Which orbitals give the best lower bound from a few operators: 4 electrons in 4 orbitals of formyl fluoride with its O–C bond stretched to 2.20 Å

Formyl fluoride (CHFO, SMILES O=CF), with its O–C bond stretched from 1.17 to 2.20 Å. Bond lengths in Å: C–H 1.10. We keep 4 electrons in 4 localized RHF/cc-pVDZ orbitals, and freeze the other 20. Filled in the mean field: 1 = σ(C–H), 2 = sp(C). Empty: 3 = p(C), 4 = σ*(C–H).

Let a_p and b_p remove an up and a down electron from orbital p, and E_pq = a_p†a_q + b_p†b_q. Then H = Σ h_pq E_pq + ½ Σ (pq|rs) (E_pq E_rs − δ_qr E_ps) is defined by these rounded integrals, with h_pq = h_qp and (pq|rs) = (qp|rs) = (rs|pq). Any others are set to zero. That can drop small repulsion integrals. With that and the rounding, this H is only a model of the active space. Energies are in millihartree.
h11 = −2325, h22 = −2017, h33 = −1840, h44 = −1423, h12 = −179, h14 = −205, h24 = −45
(11|11) = 722, (11|22) = 414, (11|33) = 492, (11|44) = 642, (22|22) = 629, (22|33) = 521, (22|44) = 422, (33|33) = 592, (33|44) = 478, (44|44) = 628
(12|12) = 16, (13|13) = 39, (14|14) = 154, (23|23) = 72, (24|24) = 28, (34|34) = 28
(11|12) = 28, (11|14) = 13, (11|24) = 41, (22|12) = 9, (22|14) = 104, (22|24) = −24, (33|12) = 23, (33|14) = 117, (33|24) = 4, (44|12) = 17, (44|14) = −4, (44|24) = 29
(12|14) = 13, (12|24) = 17, (13|23) = 30, (13|34) = 29, (14|24) = −9, (23|34) = 22

E₀ is the lowest energy of this finite-basis H for 4 electrons with total spin 0. ⟨H⟩ is linear in the moments γ_pq = ⟨E_pq⟩ and Γ(pq|rs) = ⟨E_pq E_rs⟩ − δ_qr γ_ps, the spin-free one- and two-electron reduced density matrices (RDMs). As H is real, we can take the state to be real, with γ_pq = γ_qp and Γ(pq|rs) = Γ(rs|pq) = Γ(qp|sr). Minimizing ⟨H⟩ over all values of the moments that meet a chosen set of necessary conditions is a semidefinite program, and gives a lower bound (the variational 2-RDM method, or bootstrap).

Our operators are the excitations E_pq, the triplet excitations M_pq = √6 b_p†a_q, the singlet pairs S_pq = b_q a_p + b_p a_q, the triplet pairs T_pq = √6 a_q a_p, the hole pairs S† and T†, and c_p = √2 a_p and c†. The square roots only clear fractions. Averaging a state over all directions of its spin leaves γ and Γ unchanged, so we always do so, for trial states too. Then γ and Γ determine the averages of our operators' products. Normal ordering gives
⟨E_pq†E_rs⟩ = δ_pr γ_qs + Γ(qp|rs)
⟨M_pq†M_rs⟩ = 3δ_pr γ_qs − Γ(qp|rs) − 2Γ(qs|rp)
⟨S_pq†S_rs⟩ = Γ(pr|qs) + Γ(ps|qr)
⟨T_pq†T_rs⟩ = Γ(pr|qs) − Γ(ps|qr)
For holes, add 2δ_pq w_rs + 2δ_rs w_pq − δ_ps w_rq − δ_rq w_ps to each Γ(pq|rs), where w = δ − γ.

The N-representability conditions that we impose are:
- Sum rules, two for the number of electrons and one for the total spin: Σ γ_pp = 4, Σ_r Γ(pq|rr) = 3γ_pq and Σ_r Γ(pr|rq) = 0.
- Box bounds: 0 ≤ γ_pp ≤ 2, 0 ≤ Γ(pp|qq) ≤ 4, and any other γ is within ±1 and Γ within ±2.
- ⟨A†A⟩ ≥ 0 for each single operator A above.
- The square O†O has ⟨O†O⟩ ≥ 0 for every real combination O of the operators in a chosen basis, so that their moment matrix ⟨A†B⟩ is positive semidefinite. It has a block for each type of operator, and the constant 1 counts as type E. Complete blocks give the P (S, T), Q (S†, T†) and G (E, M) conditions.

This H is small enough to diagonalize, so we do that first. To make a trial state, we take the main kets of the exact lowest state, and optimize and round their amplitudes. This trial state, which we don't normalize, gives an upper bound. In its kets, pq creates the singlet pair a_p†b_q† + a_q†b_p†, and pp creates a_p†b_p†.
ψ = 100|11 22⟩ − 11|11 33⟩ − 9|22 44⟩ + 2|12 33⟩ − 2|22 33⟩ − |11 44⟩ − |12 44⟩
Its energy is U ≈ −5733.320, and its correlation energy, counted from its first ket, is 24. The orbitals hold 1.98, 1.98, 0.03 and 0.02 electrons, each rounded separately. By the gap we mean U minus the lower bound, and by a gain or loss a rise or fall of the lower bound. We also solve with complete blocks beforehand, and use that bound and E₀ to judge our progress and decide when to stop.

We start with an empty basis. The bound is then −8767.

A complete block is the same condition in any orbitals, but a few operators are not, and nor are the box bounds. We add up to 21 operators in these orbitals, and then start again in atom-centred orbitals and delocalized orbitals that span the same space. To set that budget, we made a first run in each set of orbitals, not shown here. Each could go past 16 operators while its gap was still large, but had to stop once it had 28 or more. They added 22, 30 and 21 respectively. We took the smallest number, but at least 16. At each step we look for single operators or small groups that would rule out the current minimizer, and shortlist them, mainly by cheap estimates that use ψ. We try each candidate by solving again, and keep the one that raises the bound most per operator. Those that we show or work through are picked afterwards: the winner, and a sample that favours large gains and violations. Choices are made before rounding, and ties or very near ties are broken arbitrarily. Gains, losses and computed bounds follow from the rounded gaps, so a very small gain or loss shows as zero. Moments, matrix entries, weights and other diagnostics are each rounded from unrounded values, so they can disagree in the last digits, or show as zero when small. Numbers are computed in floating point unless they are called proved. Proved bounds are rounded outwards, and the windows between them come from the printed numbers, as do percentages. By the minimizer we mean the optimal moments, taken near their analytic centre if they aren't unique.

The dual solution is a certificate: it writes ⟨H⟩ as the bound plus nonnegative terms, such as weighted squares. A term's slack is its value in ψ, so the slacks add up to the gap and show where the bound, or ψ, falls short. In a tight certificate, an operator's square can therefore have a large weight only if the operator nearly annihilates ψ. A certificate's split into squares isn't unique, so squares that we quote in different places can come from different splits.

Step 1. The gap is 3034. We try 22 candidates, and show 12.
Terms with most slack, taking at most one from each block: 154(2 + Γ(14|14)) has 281; 220(1 − γ12) has 221.
(a) The minimizer has Γ(13|34) = −2 (0.00 in ψ; coefficient 58 in ⟨H⟩, counting every term with this moment), Γ(14|33) = −2 (0.00 in ψ; coefficient 234 in ⟨H⟩), γ33 = 0, γ44 = 0, Γ(11|44) = 0, Γ(14|41) = 0 and Γ(33|33) = 0. For O = M14 − M33,
⟨O†O⟩ = [3γ44 − 2Γ(11|44) − Γ(14|41)] + [3γ33 − 3Γ(33|33)] + 2[2Γ(13|34) + Γ(14|33)] = 0.00 + 0.00 − 12.00 = −12.00, against less than 0.1 in ψ.
Adding M14 and M33 would constrain Γ(13|34) and Γ(14|33), whose box-bound terms have slack 196 + 195 = 391. They gain 506.
(b) The minimizer has γ11 = 2, γ14 = 0, Γ(11|33) = 0, Γ(13|31) = 0, Γ(33|44) = 0 and Γ(34|43) = 0. For O = M34 − 0.6 M31,
⟨O†O⟩ = [3γ44 − 2Γ(33|44) − Γ(34|43)] + 0.36[3γ11 − 2Γ(11|33) − Γ(13|31)] − 1.2[3γ14 − Γ(13|34) − 2Γ(14|33)] = 0.00 + 2.16 − 7.20 = −5.04, against 2.2 in ψ.
Adding M31 and M34 would constrain Γ(13|34) and Γ(14|33), whose box-bound terms have slack 196 + 195 = 391. They gain 463.
(c) The minimizer has Γ(12|14) = −2 (0.00 in ψ; coefficient 26 in ⟨H⟩) and Γ(14|22) = −2 (0.00 in ψ; coefficient 208 in ⟨H⟩). For A = M14, B = M21 and C = M24,
⟨A†A⟩ = 3γ44 − 2Γ(11|44) − Γ(14|41) = 0
⟨A†B⟩ = −3Γ(12|14) = 6, ⟨B†B⟩ = 3γ11 − 2Γ(11|22) − Γ(12|21) = 0
⟨A†C⟩ = −2Γ(12|44) − Γ(14|42) = −6, ⟨B†C⟩ = 3γ14 − Γ(12|24) − 2Γ(14|22) = 6, ⟨C†C⟩ = 3γ44 − 2Γ(22|44) − Γ(24|42) = 0
So O = A − B + C has ⟨O†O⟩ = −36, against 0.1 in ψ.
Adding M14, M21 and M24 would constrain Γ(12|24), Γ(14|22), Γ(12|14), Γ(14|42) and Γ(12|44), whose box-bound terms have slack 148 + 143 + 52 + 32 + 24 = 399. They gain 548.
Gains from other candidates: E21, E22 and E24 → 680; M11 and M12 → 84; M11, M12 and M14 → 558; M12, M24 and M44 → 151; M13 and M43 → 292; S13 and S34 → 425; S11†, S12† and S24† → 566; S12† and S24† → 430; S13† and S34† → 472.
We keep M14 and M33. Since M14 takes an electron from the nearly empty σ*(C–H), it nearly annihilates ψ, and its square averages to only 0.048 there. The new certificate has M14 in the square of M14 − 0.64 M33, with weight 67, and its cross terms with M14 supply 86 of the coefficient 234 of Γ(14|33) in ⟨H⟩.

Step 2. The gap is 2528. We try 22 candidates, and show 13.
(a) The minimizer has Γ(12|44) = 2 (0.00 in ψ; coefficient 34 in ⟨H⟩), Γ(14|42) = 2 (0.00 in ψ; coefficient −18 in ⟨H⟩), γ44 = 0, Γ(11|44) = 0, Γ(14|41) = 0, Γ(22|44) = 0 and Γ(24|42) = 0. For O = M14 + M24,
⟨O†O⟩ = [3γ44 − 2Γ(11|44) − Γ(14|41)] + [3γ44 − 2Γ(22|44) − Γ(24|42)] − 2[2Γ(12|44) + Γ(14|42)] = 0.00 + 0.00 − 12.00 = −12.00, against less than 0.1 in ψ.
Adding M24 would constrain Γ(24|33), Γ(23|34), Γ(14|42) and Γ(12|44), whose box-bound terms have slack 44 + 34 + 32 + 24 = 134. It gains 84.
(b) The minimizer has Γ(12|24) = −2 (0.00 in ψ; coefficient 34 in ⟨H⟩) and Γ(14|22) = −2 (0.00 in ψ; coefficient 208 in ⟨H⟩). For A = S12† and B = S24†,
⟨A†A⟩ = 2 − γ11 − γ22 + Γ(11|22) + Γ(12|21) = 0
⟨A†B⟩ = −γ14 + Γ(12|24) + Γ(14|22) = −3, ⟨B†B⟩ = 2 − γ22 − γ44 + Γ(22|44) + Γ(24|42) = 0
So O = A + B has ⟨O†O⟩ = −6.0, against 0.03 in ψ.
Adding S12† and S24† would constrain Γ(12|24), Γ(14|22) and γ14, whose box-bound terms have slack 296 + 136 + 10 = 442. They gain 322.
(c) The minimizer has Γ(12|24) = −2 (0.00 in ψ; coefficient 34 in ⟨H⟩), Γ(14|22) = −2 (0.00 in ψ; coefficient 208 in ⟨H⟩), γ22 = 2 and Γ(22|22) = 2. For O = M14 − M22,
⟨O†O⟩ = [3γ44 − 2Γ(11|44) − Γ(14|41)] + [3γ22 − 3Γ(22|22)] + 2[2Γ(12|24) + Γ(14|22)] = 0.00 + 0.00 − 12.00 = −12.00, against 0.1 in ψ.
Adding M22 would constrain Γ(12|24) and Γ(14|22), whose box-bound terms have slack 296 + 136 = 432. It gains 430.
Gains from other candidates: E21, E22 and E24 → 508; E21, E24 and E42 → 389; M11 and M12 → 246; M11, M21 and M42 → 328; M21 → 140; M41 → 293; M42 → 53; M44 → 68; S12, S24 and S33 → 482; S11†, S12† and S24† → 458.
We keep M22, which flips the spin in sp(C).

In tables, O combines the new operators, and perhaps some already in the basis, so that its square has a negative average at the minimizer.

Step 3. The gap is 2098. We try 22 candidates, and show 6.
Terms with most slack: 154(2 + Γ(14|14)) has 281; 220(1 − γ12) has 221.
The off-diagonal moments that lower the minimizer's energy most, relative to ψ, are Γ(14|33) = −2 (0.00 in ψ; coefficient 234 in ⟨H⟩), γ12 = 1 (0.00 in ψ; coefficient −358 in ⟨H⟩), Γ(14|14) = −2 (−0.18 in ψ; coefficient 154 in ⟨H⟩) and Γ(11|24) = −2 (0.00 in ψ; coefficient 82 in ⟨H⟩).
add | O | ⟨O†O⟩ | in ψ | gain
M24 | M14 + M24 | −12 | <0.1 | 196
M41 | M14 − 0.6 M41 | −5.0 | 1.6 | 293
M42 | M14 + 0.6 M42 | −5.0 | 2.1 | 235
S11, S44 | S44 + 0.6 S11 | −3.4 | 1.0 | 290
S11†, S12†, S33† | S11† + S12† + 0.6 S33† | −20 | 1.3 | 276
c1†, c2† | c1† + c2† | −2.0 | 0.05 | 220
We keep M41, which moves an electron from σ(C–H) to σ*(C–H) and flips its spin. To see why M14 and M41 go together, note that M14|22 44⟩ = −M41|11 22⟩. These kets have amplitudes −9 and 100 in ψ, so they cancel in M14 − 0.09 M41. Its square averages to 0.0012 in ψ, against 0.048 for M14 alone. The new certificate has M41 in the square of M14 − 0.18 M33 − 0.16 M22 − 0.1 M41, with weight 255, and its cross terms with M41 supply all of the coefficient 154 of Γ(14|14) in ⟨H⟩.

Steps 4 to 14, showing only what we keep:
step | gap | add | O | ⟨O†O⟩ | in ψ | gain
4 | 1805 | M42 | M14 + 0.6 M42 | −5.0 | 2.1 | 233
5 | 1572 | M12 | M12 + M22 | −12 | <0.1 | 218
6 | 1354 | M21 | M12 − M21 | −12 | 0.2 | 367
7 | 987 | M11 | M11 − M14 | −10 | 0.1 | 190
8 | 797 | M24 | M24 − 0.7 M42 | −6.0 | 2.8 | 195
9 | 602 | M13, M23, M32, M34 | M34 − 0.9 M13 − 0.9 M23 + 0.7 M32 | −34 | 2.1 | 446
10 | 156.4 | M31 | M13 − 0.6 M31 | −5.2 | 2.0 | 76.0
11 | 80.4 | M43 | M34 − M43 | −12 | 0.2 | 60.2
12 | 20.16 | S11†, S22†, S33†, S44† | S11† + S22† + 0.2 S33† + 0.2 S44† | −0.35 | 0.063 | 9.22
13 | 10.94 | S12† | S12† + S22† + 0.2 S33† | −0.071 | 0.020 | 2.76
14 | 8.18 | S14† | S14† + 0.8 S22† + 0.6 S12† + 0.1 S33† | −0.016 | 0.0019 | 1.04

With 21 operators added, the bound is −5740.46 and the gap is 7.14.

The sum-of-squares certificate for the conditions that we chose, rounded to rational numbers and verified in exact arithmetic, proves E₀ ≥ −5740.46. These are some of its main squares:
weight | operator | slack
171 | S14† − 0.5 S11† + 0.4 S12† − 0.08 S44† + … | 0.9
132 | M14 − 0.48 M11 − 0.31 M33 − 0.29 M22 + … | 1.1
113 | S22† + 0.71 S12† + 0.36 S11† + 0.15 S33† + … | 0.4
Note that S11†|22 44⟩ = S44†|11 22⟩. These kets have amplitudes −9 and 100 in ψ, so they cancel in S11† + 0.09 S44†. Its square averages to 0.0020 in ψ, against 0.033 for S11† alone.
The sum M11 + M22 is √6 times the spin-lowering operator of σ(C–H) and sp(C) together, whose spins largely cancel: its square averages to 0 in ψ, against 0.0029 for M11 alone.
Note that S22†|11 33⟩ = S33†|11 22⟩. These kets have amplitudes −11 and 100 in ψ, so they cancel in S22† + 0.11 S33†. Its square averages to 0.00079 in ψ, against 0.048 for S22† alone.

With the trial state, we have proved −5740.46 ≤ E₀ ≤ −5733.32, a window of 7.14, or 30% of ψ's correlation energy. Our earlier diagonalization gave E₀ ≈ −5733.81, so the lower bound is off by 6.65 and the upper by 0.49.

Now take atom-centred orbitals. In terms of the first set of orbitals χ, they are:
1 = sp(C→H) ≈ 0.75χ1 + 0.66χ4
2 = s(H) ≈ 0.66χ1 − 0.75χ4
3 = sp(C) ≈ χ2
4 = p(C) ≈ χ3
The integrals are rounded afresh, so E₀ may change a little:
h11 = −2137, h22 = −1614, h33 = −2014, h44 = −1840, h12 = −422, h13 = −155, h23 = −98
(11|11) = 828, (11|22) = 504, (11|33) = 521, (11|44) = 602, (22|22) = 793, (22|33) = 319, (22|44) = 368, (33|33) = 626, (33|44) = 520, (44|44) = 592
(12|12) = 17, (13|13) = 39, (14|14) = 62, (23|23) = 9, (24|24) = 4, (34|34) = 72
(11|12) = 13, (11|13) = 47, (11|23) = 5, (22|12) = 34, (22|13) = 35, (22|23) = −39, (33|12) = −19, (33|13) = −8, (33|23) = 31, (44|12) = −9, (44|13) = 21, (44|23) = 16
(12|13) = 8, (12|23) = −4, (13|23) = −9, (14|24) = 2, (14|34) = 37, (24|34) = 4

As before, we first diagonalize H, solve with complete blocks, and make a trial state:
ψ = 100|12 33⟩ + 98|11 33⟩ + 71|22 33⟩ − 11|11 44⟩ − 11|12 44⟩ − 8|22 44⟩ − 5|33 44⟩ − 4|13 22⟩ − 3|11 22⟩ + 3|23 44⟩ + 2|13 44⟩
Its energy is U ≈ −5737.432, and its correlation energy, counted from the determinant of its most occupied natural orbitals, is 25. The orbitals hold 1.13, 0.87, 1.97 and 0.03 electrons.

With the same starting basis, the bound is −7748.

Steps 1 to 8, showing only what we keep:
step | gap | add | O | ⟨O†O⟩ | in ψ | gain
1 | 2011 | S22, S23 | S22 − 0.9 S23 | −6.4 | 1.2 | 254
2 | 1757 | S11, S33, S44 | S11 + S22 + S44 + 0.8 S33 | −41 | 4.9 | 435
3 | 1322 | S13 | S13 + 0.8 S11 − 0.8 S22 | −12 | 1.1 | 373
4 | 949 | S12 | S12 + 0.8 S22 + 0.8 S44 | −11 | 2.7 | 159
5 | 790 | T14, T34 | T14 − T34 | −7.8 | 0.07 | 210
6 | 580 | S14, S24 | S14 − S24 | −5.0 | <0.01 | 125
7 | 455 | c1†, c2†, c3† | c3† + 0.9 c1† + 0.8 c2† | −2.9 | 0.06 | 117
8 | 338 | S34 | S14 + S34 | −7.0 | 0.01 | 93

Step 9. The gap is 244.5. We try 22 candidates, and show 10.
Terms with most slack: the square of S33 − 0.71 S13 + 0.33 S23 + 0.26 S44 + … with weight 33 has 133; 19(2 − Γ(11|23)) has 38.
(a) The minimizer has Γ(23|44) = −1.79 (−0.01 in ψ; coefficient 32 in ⟨H⟩), Γ(24|43) = 1.52 (0.00 in ψ; coefficient 8 in ⟨H⟩), Γ(22|44) = 0.83, Γ(24|42) = 0.74, Γ(33|44) = 0.40 and Γ(34|43) = −0.35. For O = T24 + 0.9 T34,
⟨O†O⟩ = [Γ(22|44) − Γ(24|42)] + 0.81[Γ(33|44) − Γ(34|43)] + 1.8[Γ(23|44) − Γ(24|43)] = 0.09 + 0.61 − 5.96 = −5.26, against 0.02 in ψ.
Adding T24 gains 52.5.
(b) The minimizer has γ44 = 0.93 (0.03 in ψ) and Γ(23|44) = −1.79 (−0.01 in ψ; coefficient 32 in ⟨H⟩). For A = T24† and B = T34†,
⟨A†A⟩ = 6 − 3γ22 − 3γ44 + Γ(22|44) − Γ(24|42) = 0.23
⟨A†B⟩ = −3γ23 + Γ(23|44) − Γ(24|43) = −4, ⟨B†B⟩ = 6 − 3γ33 − 3γ44 + Γ(33|44) − Γ(34|43) = 0.60
So O = A + B has ⟨O†O⟩ = −7.2, against 3.2 in ψ.
Adding T24† and T34† gains 52.6.
(c) The minimizer has γ22 = 1.02, γ44 = 0.93, Γ(23|32) = −0.56 and Γ(44|44) = 0.15. For O = E32 + 0.8 E44,
⟨O†O⟩ = [γ22 + Γ(23|32)] + 0.64[γ44 + Γ(44|44)] + 1.6Γ(23|44) = 0.46 + 0.69 − 2.86 = −1.71, against 0.04 in ψ.
Adding E32 and E44 gains 28.4.
Gains from other candidates: E11 and E32 → 34.6; E11, E32 and E44 → 54.2; E23 and E44 → 26.8; M14 and M24 → 22.3; S11† and S12† → 58.5; S12† and S22† → 81.5; T12† and T13† → 40.6.
We keep T24, which takes a triplet pair from s(H) and p(C). The operator T24 − 0.9 T14 takes an electron from the antibonding combination of s(H) and sp(C→H), φ2 − 0.9φ1 (where φ_p is orbital p), which holds only 0.018 electrons. So its square averages to only 0.0011 in ψ, against 0.033 for T24 alone. The new certificate has T24 in the square of T34 − 0.6 T14 + 0.16 T24, with weight 46, and its cross terms with T24 supply 15 of the coefficient 32 of Γ(23|44) in ⟨H⟩.

If a square averages to −v at the minimizer, forcing it up to zero should raise the bound by about kv²/2, where k is its stiffness. A new operator often gains more than that, since it allows other squares too. One extra solve gives the stiffness of every square: 1/k = gᵀ(∇²Φ)⁻¹g, where g is the gradient of that average with respect to the independent moments, and Φ = −μ Σ log det is the interior-point solver's barrier, summed over the blocks and scalar inequalities, at the central path's point with μ = gap/200. These estimates can be a poor guide, so we leave them out at steps where box bounds account for much of the gap.

Step 10. The gap is 192.0. We try 22 candidates, and show 10.
Slack in each block or other part of the certificate, leaving out any that rounds to zero: box bounds 1, single operators 7, S 171, T 1, c† 12.
(a) The minimizer has γ33 = 1.10 (1.97 in ψ), Γ(11|33) = 0.90, Γ(12|33) = 2, Γ(13|31) = 0.65, Γ(13|32) = −0.60, Γ(22|33) = 1.80 and Γ(23|32) = −0.54. For O = M23 + 0.9 M13,
⟨O†O⟩ = [3γ33 − 2Γ(22|33) − Γ(23|32)] + 0.81[3γ33 − 2Γ(11|33) − Γ(13|31)] − 1.8[2Γ(12|33) + Γ(13|32)] = 0.24 + 0.69 − 6.12 = −5.19, against 0.24 in ψ.
Adding M13 and M23 would give the enlarged matrix the lowest eigenvalue −2.9, whose eigenvector's square has stiffness 50, which suggests a gain of 210, except that a gain can't exceed the gap. They gain 90.4.
(b) The minimizer has Γ(12|22) = 0.04 (0.41 in ψ; coefficient 68 in ⟨H⟩), γ22 = 1.02 (0.87 in ψ), Γ(12|21) = −0.17 (0.57 in ψ; coefficient 17 in ⟨H⟩), γ11 = 0.89, γ12 = 0.92, Γ(11|22) = 0.26 and Γ(22|22) = 0.05. For O = S22† + 0.9 S12†,
⟨O†O⟩ = [4 − 4γ22 + 2Γ(22|22)] + 0.81[2 − γ11 − γ22 + Γ(11|22) + Γ(12|21)] + 1.8[2Γ(12|22) − 2γ12] = 0.02 + 0.15 − 3.17 = −3.00, against 0.01 in ψ.
Adding S12† and S22† would give eigenvalue −1.7 and stiffness 110, so we expect 159. They gain 75.6.
(c) The minimizer has Γ(14|42) = 0.53 (−0.01 in ψ; coefficient 4 in ⟨H⟩), Γ(14|41) = −0.52 (−0.01 in ψ; coefficient 62 in ⟨H⟩) and Γ(24|42) = 0.66. For O = E41 − 0.6 E42,
⟨O†O⟩ = [γ11 + Γ(14|41)] + 0.36[γ22 + Γ(24|42)] − 1.2[γ12 + Γ(14|42)] = 0.37 + 0.60 − 1.74 = −0.77, against 0.27 in ψ.
Adding E41 and E42 would give eigenvalue −0.57 and stiffness 190, so we expect 31. They gain 11.5.
Gains from other candidates: E12, E22 and E33 → 82.0; E22 and E33 → 16.0; M13, M23 and M33 → 134.3; M41 and M42 → 7.9; S11† and S12† → 44.5; S11†, S12† and S22† → 98.3; T14† and T24† → 11.1.
We keep M13 and M23. The operator M23 + 1.1 M13 puts an electron into the bonding combination of s(H) and sp(C→H), φ2 + 1.1φ1, which already holds 1.98 electrons. So its square averages to only 0.12 in ψ, against 3.3 for M23 alone. The new certificate has M23 in the square of M13 + 0.8 M23, with weight 36.

Step 11. The gap is 101.6. We try 22 candidates, and show 12.
Slack by part: single operators 2, M 4, S 90, T 1, c† 5.
Terms with most slack: the square of S13 − 0.51 S33 − 0.4 S22 − 0.14 S23 + … with weight 34 has 64.
(a) The minimizer has Γ(13|33) = 1.03 (−0.02 in ψ; coefficient −16 in ⟨H⟩), γ11 = 1.23, γ13 = 0.01, γ33 = 1.89, Γ(11|33) = 2.34, Γ(13|31) = −1.20 and Γ(33|33) = 1.86. For O = S13† − S33†,
⟨O†O⟩ = [2 − γ11 − γ33 + Γ(11|33) + Γ(13|31)] + [4 − 4γ33 + 2Γ(33|33)] − 2[2Γ(13|33) − 2γ13] = 0.02 + 0.16 − 4.08 = −3.90, against 0.05 in ψ.
Adding S13† and S33† would give eigenvalue −2.0 and stiffness 42, so we expect 84. They gain 36.4.
(b) The minimizer has Γ(13|33) = 1.03 (−0.02 in ψ; coefficient −16 in ⟨H⟩) and Γ(23|33) = 0.87 (0.02 in ψ; coefficient 62 in ⟨H⟩). For A = M33, B = M13 and C = M23,
⟨A†A⟩ = 3γ33 − 3Γ(33|33) = 0.10
⟨A†B⟩ = −3Γ(13|33) = −3.08, ⟨B†B⟩ = 3γ33 − 2Γ(11|33) − Γ(13|31) = 2.20
⟨A†C⟩ = −3Γ(23|33) = −2.60, ⟨B†C⟩ = −2Γ(12|33) − Γ(13|32) = −2.74, ⟨C†C⟩ = 3γ33 − 2Γ(22|33) − Γ(23|32) = 3.41
So O = A + 0.8B + 0.6C has ⟨O†O⟩ = −7.9, against 0.09 in ψ.
Adding M33 would give eigenvalue −4.0 and stiffness 38, so we expect 304, except that a gain can't exceed the gap. It gains 43.9.
Gains from other candidates: E13 and E31 → 9.1; E13, E31 and E33 → 20.2; E13 and E32 → 8.9; M11 → 43.5; M31 → 18.8; M32 → 15.3; S11† and S23† → 10.2; S12† and S13† → 14.2; S12† and S33† → 10.8; S13†, S23† and S33† → 36.5.
We keep M33, which flips the spin in sp(C). The new certificate has M33 in the square of M13 + 0.93 M23 + 0.14 M33, with weight 31.

Steps 12 and 13, showing only what we keep:
step | gap | add | O | ⟨O†O⟩ | in ψ | gain
12 | 57.7 | M32 | M32 − 0.7 M13 | −2.9 | 1.4 | 25.6
13 | 32.1 | M21 | M13 + 0.9 M23 + 0.3 M21 | −0.11 | 0.24 | 4.1

With 21 operators added, the bound is −5765.45 and the gap is 28.02.

The sum-of-squares certificate for the conditions that we chose, rounded to rational numbers and verified in exact arithmetic, proves E₀ ≥ −5765.46. These are some of its main squares:
weight | operator | slack
178 | S22 − 0.59 S12 − 0.07 S23 + … | 4.6
128 | S11 − 0.88 S12 + 0.12 S23 + 0.12 S44 + … | 2.9
53 | M13 + 0.9 M23 + 0.53 M33 + 0.15 M21 + … | 6.5

With the trial state, we have proved −5765.46 ≤ E₀ ≤ −5737.43, a window of 28.03, or 1.1 times ψ's correlation energy. Our earlier diagonalization gave E₀ ≈ −5737.49, so the lower bound is off by 27.97 and the upper by 0.06.

Now take delocalized orbitals. In terms of the first set of orbitals χ, they are:
1 = σ(C–H) + sp(C) ≈ 0.90χ1 + 0.44χ2
2 = σ(C–H) − sp(C) ≈ 0.44χ1 − 0.90χ2
3 = p(C) ≈ χ3
4 = σ*(C–H) ≈ χ4
The integrals are rounded afresh, so E₀ may change a little:
h11 = −2407, h22 = −1935, h33 = −1840, h44 = −1423, h12 = −14, h14 = −203, h24 = −51
(11|11) = 670, (11|22) = 477, (11|33) = 516, (11|44) = 613, (22|22) = 555, (22|33) = 497, (22|44) = 452, (33|33) = 592, (33|44) = 478, (44|44) = 628
(12|12) = 79, (13|13) = 69, (14|14) = 122, (23|23) = 42, (24|24) = 60, (34|34) = 28
(11|12) = 65, (11|14) = 56, (11|24) = −19, (22|12) = −51, (22|14) = 57, (22|24) = 55, (33|12) = −25, (33|14) = 107, (33|24) = 48, (44|12) = 77, (44|14) = 10, (44|24) = −28
(12|14) = −33, (12|24) = −34, (13|23) = −31, (13|34) = 36, (14|24) = 56, (23|34) = −7

As before, we first diagonalize H, solve with complete blocks, and make a trial state:
ψ = 50|11 22⟩ − 4|11 33⟩ − 3|22 33⟩ − 3|22 44⟩ − 2|11 44⟩ − 2|12 33⟩ + 2|12 44⟩
Its energy is U ≈ −5733.339, and its correlation energy, counted from its first ket, is 24. The orbitals hold 1.98, 1.98, 0.03 and 0.02 electrons, each rounded separately.

With the same starting basis, the bound is −9885.

Steps 1 to 6, showing only what we keep:
step | gap | add | O | ⟨O†O⟩ | in ψ | gain
1 | 4152 | S12, S14, S24, S44 | S14 + S24 − S44 − 0.9 S12 | −44 | 1.3 | 1528
2 | 2624 | S11 | S11 − S24 + S44 | −12 | 3.5 | 582
3 | 2042 | S33 | S33 + S44 | −8.0 | 0.11 | 466
4 | 1576 | S22 | S14 − S22 − S44 | −12 | 3.7 | 478
5 | 1098 | M11, M12 | M11 − M12 | −14 | 0.1 | 348
6 | 750 | M14 | M11 + M14 | −6.0 | 0.05 | 342

Step 7. The gap is 408. We try 22 candidates, and show 9.
(a) The minimizer has Γ(12|24) = 2 (0.00 in ψ; coefficient −68 in ⟨H⟩), γ11 = 1.95, γ14 = −0.23, γ44 = 0.05, Γ(12|21) = −1.92 and Γ(24|42) = −0.03. For O = E21 − E24,
⟨O†O⟩ = [γ11 + Γ(12|21)] + [γ44 + Γ(24|42)] − 2[γ14 + Γ(12|24)] = 0.03 + 0.02 − 3.54 = −3.49, against 0.03 in ψ.
Adding E21 and E24 would constrain Γ(12|24), whose box-bound term has slack 80. They gain 68.
(b) The minimizer has Γ(12|12) = −1.91 (0.01 in ψ; coefficient 79 in ⟨H⟩), γ22 = 1.97 and Γ(11|22) = 3.86. For O = M12 − M21,
⟨O†O⟩ = [3γ22 − 2Γ(11|22) − Γ(12|21)] + [3γ11 − 2Γ(11|22) − Γ(12|21)] + 6Γ(12|12) = 0.11 + 0.05 − 11.46 = −11.30, against 0.2 in ψ.
Adding M21 gains 144.
(c) The minimizer has Γ(14|42) = 1.96 (0.01 in ψ; coefficient 112 in ⟨H⟩) and Γ(14|41) = 0.03. For O = E14 − E24,
⟨O†O⟩ = [γ44 + Γ(14|41)] + [γ44 + Γ(24|42)] − 2Γ(14|42) = 0.08 + 0.02 − 3.92 = −3.82, against less than 0.01 in ψ.
Adding E14 and E24 gains 58.
Gains from other candidates: E12 and E44 → 59; E13 and E43 → 71; E23 and E43 → 38; M24 → 127; M33 → 131; T14 and T24 → 61.
We keep M21, which moves an electron from σ(C–H) + sp(C) to σ(C–H) − sp(C) and flips its spin. Since M21 puts an electron into the nearly full σ(C–H) − sp(C), it nearly annihilates ψ, and its square averages to only 0.047 there. The new certificate has M21 in the square of M21 − 0.54 M11 − 0.42 M12 + 0.11 M14, with weight 27, and its cross terms with M21 supply 69 of the coefficient 79 of Γ(12|12) in ⟨H⟩.

Step 8. The gap is 264.0. We try 22 candidates, and show 7.
Slack by part: box bounds 180, single operators 3, M 9, S 72.
add | O | ⟨O†O⟩ | in ψ | gain
E21, E24 | E24 − 0.9 E21 | −2.8 | 0.03 | 60.8
M24 | M24 − 0.9 M14 | −3.6 | <0.01 | 86.9
M24, M33 | M24 + M33 | −7.3 | 0.02 | 233.1
M33 | M14 − M33 | −5.6 | 0.03 | 113.5
M41 | M21 − 0.8 M11 + 0.3 M41 | −0.67 | 0.61 | 21.6
M42 | M11 − 0.5 M21 − 0.4 M42 | −1.0 | 1.0 | 52.4
T12†, T14†, T24† | T14† + T24† − 0.8 T12† | −15 | <0.1 | 111.4
We keep M24 and M33. The new certificate has M24 in the square of M24 − 0.26 M14 + 0.22 M12 + 0.15 M21 + …, with weight 64, and its cross terms with M24 supply 65 of the coefficient 154 of Γ(12|44) in ⟨H⟩.

Step 9. The gap is 30.9. We try 22 candidates, and show 11.
(a) The minimizer has Γ(14|33) = −0.17 (0.00 in ψ; coefficient 214 in ⟨H⟩), Γ(11|33) = 0.28, Γ(13|31) = −0.11, Γ(13|34) = 0.03, Γ(33|44) = 0.03 and Γ(34|43) = −0.02. For O = S34 + 0.6 S13,
⟨O†O⟩ = [Γ(33|44) + Γ(34|43)] + 0.36[Γ(11|33) + Γ(13|31)] + 1.2[Γ(13|34) + Γ(14|33)] = 0.010 + 0.061 − 0.168 = −0.097, against 0.006 in ψ.
Adding S13 and S34 would give eigenvalue −0.073 and stiffness 1200, so we expect 3.2. They gain 5.1, though neither helps alone.
(b) The minimizer has γ33 = 0.15 (0.03 in ψ). For A = T23† and B = T13†,
⟨A†A⟩ = 6 − 3γ22 − 3γ33 + Γ(22|33) − Γ(23|32) = 0
⟨A†B⟩ = −3γ12 + Γ(12|33) − Γ(13|32) = 0.17, ⟨B†B⟩ = 6 − 3γ11 − 3γ33 + Γ(11|33) − Γ(13|31) = 0.15
So O = A − 0.6B has ⟨O†O⟩ = −0.15, against 0.002 in ψ.
Adding T13† and T23† would give eigenvalue −0.11 and stiffness 160, so we expect 1.0. They gain 1.9.
(c) The minimizer has Γ(11|22) = 3.59 (3.92 in ψ) and γ24 = −0.14 (0.00 in ψ; coefficient −102 in ⟨H⟩). For A = S12† and B = S14†,
⟨A†A⟩ = 2 − γ11 − γ22 + Γ(11|22) + Γ(12|21) = 0.00
⟨A†B⟩ = −γ24 + Γ(11|24) + Γ(12|41) = 0.08, ⟨B†B⟩ = 2 − γ11 − γ44 + Γ(11|44) + Γ(14|41) = 0.02
So O = A − 0.9B has ⟨O†O⟩ = −0.13, against 0.021 in ψ.
Adding S12† and S14† would give eigenvalue −0.072 and stiffness 1800, so we expect 4.7. They gain 6.8.
Gains from other candidates: M13, M31 and M43 → 12.1; M22 → 3.1; M41 → 5.6; S23 and S34 → 2.3; S11†, S22† and S33† → 6.2; S11†, S24† and S44† → 6.1; T14 and T24 → 1.9; T23 and T34 → 1.9.
We keep M41, which moves an electron from σ(C–H) + sp(C) to σ*(C–H) and flips its spin. Note that M14|22 44⟩ = −M41|11 22⟩. These kets have amplitudes −3 and 50 in ψ, so they cancel in M14 − 0.06 M41. Its square averages to 0.010 in ψ, against 0.031 for M14 alone. The new certificate has M41 in the square of M14 − 0.53 M33 + 0.47 M24 − 0.13 M41 + …, with weight 51, and its cross terms with M41 supply 39 of the coefficient 122 of Γ(14|14) in ⟨H⟩.

Steps 10 to 13, showing only what we keep:
step | gap | add | O | ⟨O†O⟩ | in ψ | gain
10 | 25.25 | M42 | M24 + 0.3 M21 − 0.1 M41 − 0.1 M42 | −0.034 | 0.048 | 3.29
11 | 21.96 | M22 | M22 − 0.8 M12 + 0.3 M21 | −0.10 | 0.076 | 2.96
12 | 19.00 | S11†, S22†, S33†, S44† | S11† + 0.4 S22† + 0.2 S33† + 0.1 S44† | −0.23 | 0.050 | 11.40
13 | 7.60 | S12† | S12† − 0.1 S33† | −0.032 | 0.021 | 4.05

With 21 operators added, the bound is −5736.89 and the gap is 3.55.

The sum-of-squares certificate for the conditions that we chose, rounded to rational numbers and verified in exact arithmetic, proves E₀ ≥ −5736.89. These are some of its main squares:
weight | operator | slack
143 | S11† + 0.41 S22† + 0.1 S33† + 0.09 S44† | 0.32
128 | S44 + 0.08 S12 + 0.08 S11 − 0.07 S24 + … | 0.23
57 | S33 − 0.21 S24 − 0.11 S12 + 0.07 S22 + … | 0.17

With the trial state, we have proved −5736.89 ≤ E₀ ≤ −5733.33, a window of 3.56, or 15% of ψ's correlation energy. Our earlier diagonalization gave E₀ ≈ −5733.78, so the lower bound is off by 3.11 and the upper by 0.45.

Each set of orbitals has its own trial state, and complete blocks would leave them gaps of 2.005, 1.583 and 1.955. So to compare them, we give how far each gap is above that:
operators added, at most | localized orbitals | atom-centred orbitals | delocalized orbitals
0 | 3032 | 2009 | 4150
4 | 1803 | 1755 | 2622
8 | 795 | 788 | 1096
13 | 154.4 | 453 | 28.9
17 | 18.15 | 190.4 | 17.04
21 | 5.13 | 26.44 | 1.59